Moment hierarchy for the mixed-field Ising antiferromagnet on the ruby lattice with centred triangles, J = (1, 1, 1), g = 2, h = 1

Spins 1/2 with Pauli matrices X, Y, Z sit on the infinite ruby lattice with centred triangles. Its 2D cell has eight sites (A1 to A6, B1, B2), and A6(0,1) is A6 shifted by (0,1) cells. Each cell's 18 bonds form three symmetry classes:
class 1, J₁ = 1: A1–A2, A1–A5, A2–A5, A3–A4, A3–A6, A4–A6 (making triangles)
class 2, J₂ = 1: A1–A3, A1–A6(0,1), A2–A3(1,0), A2–A4(0,1), A4–A5, A5–A6(1,0) (making hexagons)
class 3, J₃ = 1: A1–B2, A2–B2, A3–B1, A4–B1, A5–B2, A6–B1 (spokes, making three-arm stars)
H = Σ J ZᵢZⱼ − h Σ Xᵢ − g Σ Zᵢ counts each bond once, with g = 2 and h = 1. Bound the ground-state energy per site, e.

Bounds and proved ranges are rounded outwards (lower ends down, upper ends up). Gaps and percentages come from the printed numbers.

Let z₁, z₂, z₃ be the means of ⟨ZZ⟩ over each class, x(A), x(B) those of ⟨X⟩ over each letter's sites and m(A), m(B) those of ⟨Z⟩ over each letter's sites. Then e = 0.75 z₁ + 0.75 z₂ + 0.75 z₃ − 0.75 x(A) − 0.25 x(B) − 1.5 m(A) − 0.5 m(B). A site's X term anticommutes with its half of its bonds plus its Z term, of norm 4.5 at an A site and 3.5 at a B site. Their squares add, so e ≥ −(3/4)√(1² + 4.5²) − (1/4)√(1² + 3.5²) ≥ −4.3674.

Any state bounds e from above. These repeat a unit along the given cell vectors, perhaps with commuting or disjoint gates on top, so that interval arithmetic can evaluate them on the infinite lattice.
optimized unit | repeated by | e ≤
24 unentangled spins | (1,1) (1,−2) | −1.7514
16 spins with 36 commuting gates exp(−iθSᶻSᶻ), one a bond, in local axes | (1,0) (1,−2) | −1.7649
one 16-site and one 8-site cluster | (1,1) (1,−2) | −1.7681
one 16-site and one 8-site cluster joined by four 4-site and two 3-site gates | (1,1) (1,−2) | −1.7742

The matrix ⟨P†Q⟩ over any list of operators is positive semidefinite in every state. A ground state averaged over symmetries keeps its energy, so entries can be equated under translations and 12 point operations, and many vanish or coincide by spin symmetries and time reversal. Optimizing over the remaining entries, or moments, is a semidefinite program, whose dual certificate is verified in interval arithmetic. Lists are centred on A1 and B1, with 1 included, and reach is the sum of an operator's sites' distances from the centre, in bonds. For example, with A1, A2, A3, B2 as sites 0 to 3, the matrix's real part includes
P \ Q | Z₀ | Z₁ | Z₂ | Z₃ | iY₀
Z₀ | 1 | z₁ | z₂ | z₃ | x(A)
Z₁ | z₁ | 1 | ⟨Z₁Z₂⟩ | z₃ | 0
Z₂ | z₂ | ⟨Z₁Z₂⟩ | 1 | ⟨Z₂Z₃⟩ | 0
Z₃ | z₃ | z₃ | ⟨Z₂Z₃⟩ | 1 | 0
iY₀ | x(A) | 0 | 0 | 0 | 1

rung | operators added (how many at each centre) | moments | e ≥ | relative gap to −1.7742 | seconds
1 | X, Y, Z to reach 1 (18+12); H's own bond strings to reach 1 (5+3) | 51 | −1.8970 | 6.9% | <0.1
2 | X, Y, Z to reach 3 (93+66); H's own bond strings to reach 3 (20+12) | 441 | −1.8520 | 4.4% | 0.2
3 | other Pauli strings on bonds to reach 2 (64+48) | 1381 | −1.8051 | 1.7% | 1
4 | X, Y, Z to reach 4 (156+129); other Pauli strings on bonds to reach 4 (216+120) | 4465 | −1.7989 | 1.4% | 29

Starting from rung 3's −1.8051, each group of operators is either dropped or extended by one shell, and the extensions' gains were used to choose rung 4:
operators | e ≥ if dropped | next reach (how many) | moments | e ≥ if extended
X, Y, Z | −1.8590 | 4 (156+129) | 2019 | −1.8041
H's own bond strings | −1.8449 | 4 (27+15) | 1457 | −1.8050
other Pauli strings on bonds | −1.8520 | 3 (160+96) | 2903 | −1.7996
Dropping X, Y, Z costs most, 0.0539 or 174% of that rung's gap. Of the extensions that were run, that of other Pauli strings on bonds gains most, 0.0055 or 18% of that rung's gap.

Rung 4 raises the −4.3674 found by hand to −1.7989, with a separate certificate that isn't printed. So −1.7989 ≤ e ≤ −1.7742, which is 0.0228 to 0.0475 below the unentangled state's −1.7514. Diagonalizing 16 sites with periods (1,0) (1,−2) gives an uncertified −1.7671, which the upper bound rules out for the infinite lattice. Minimizing and maximizing a mean under rung 3 and e ≤ −1.7742 bounds it too.
symmetry-averaged mean | rung 4, uncertified | best trial state | proved range
z₁ | −0.293 | −0.290 | −0.333 to −0.185
z₂ | −0.657 | −0.668 | −0.843 to −0.435
z₃ | 0.046 | 0.046 | not run
x(A) | 0.554 | 0.519 | not run
x(B) | 0.573 | 0.571 | not run
m(A) | 0.111 | 0.107 | not run
m(B) | 0.793 | 0.797 | 0.488 to 0.969
ZZ on A1–A4 (2 steps) | 0.297 | not run | 0.163 to 0.435
ZZ on A1–B1 (2 steps) | 0.105 | not run | 0.000 to 0.294
ZZ on A1–B1(1,0) (3 steps) | 0.077 | not run | −0.438 to 0.312
ZZ on A1–A4(1,0) (3 steps) | −0.468 | not run | not run
ZZ on A1–B2(0,1) (4 steps) | 0.095 | not run | not run

At other values of h, rung 3 and a state with commuting gates, its repeating unit and angles chosen afresh for each row, give these bounds, beside some of the rung's uncertified means:
h | e ≥ | e ≤ | relative gap | x(A) | x(B) | ZZ on A1–A4
0.25 | −1.5190 | −1.5175 | 0.099% | 0.15 | 0.17 | 0.33
0.5 | −1.5787 | −1.5692 | 0.61% | 0.32 | 0.33 | 0.33
0.75 | −1.6768 | −1.6526 | 1.5% | 0.46 | 0.46 | 0.32
1.25 | −1.9567 | −1.9043 | 2.8% | 0.64 | 0.66 | 0.28
1.5 | −2.1278 | −2.0705 | 2.8% | 0.72 | 0.73 | 0.25
2 | −2.5211 | −2.4857 | 1.4% | 0.85 | 0.83 | 0.16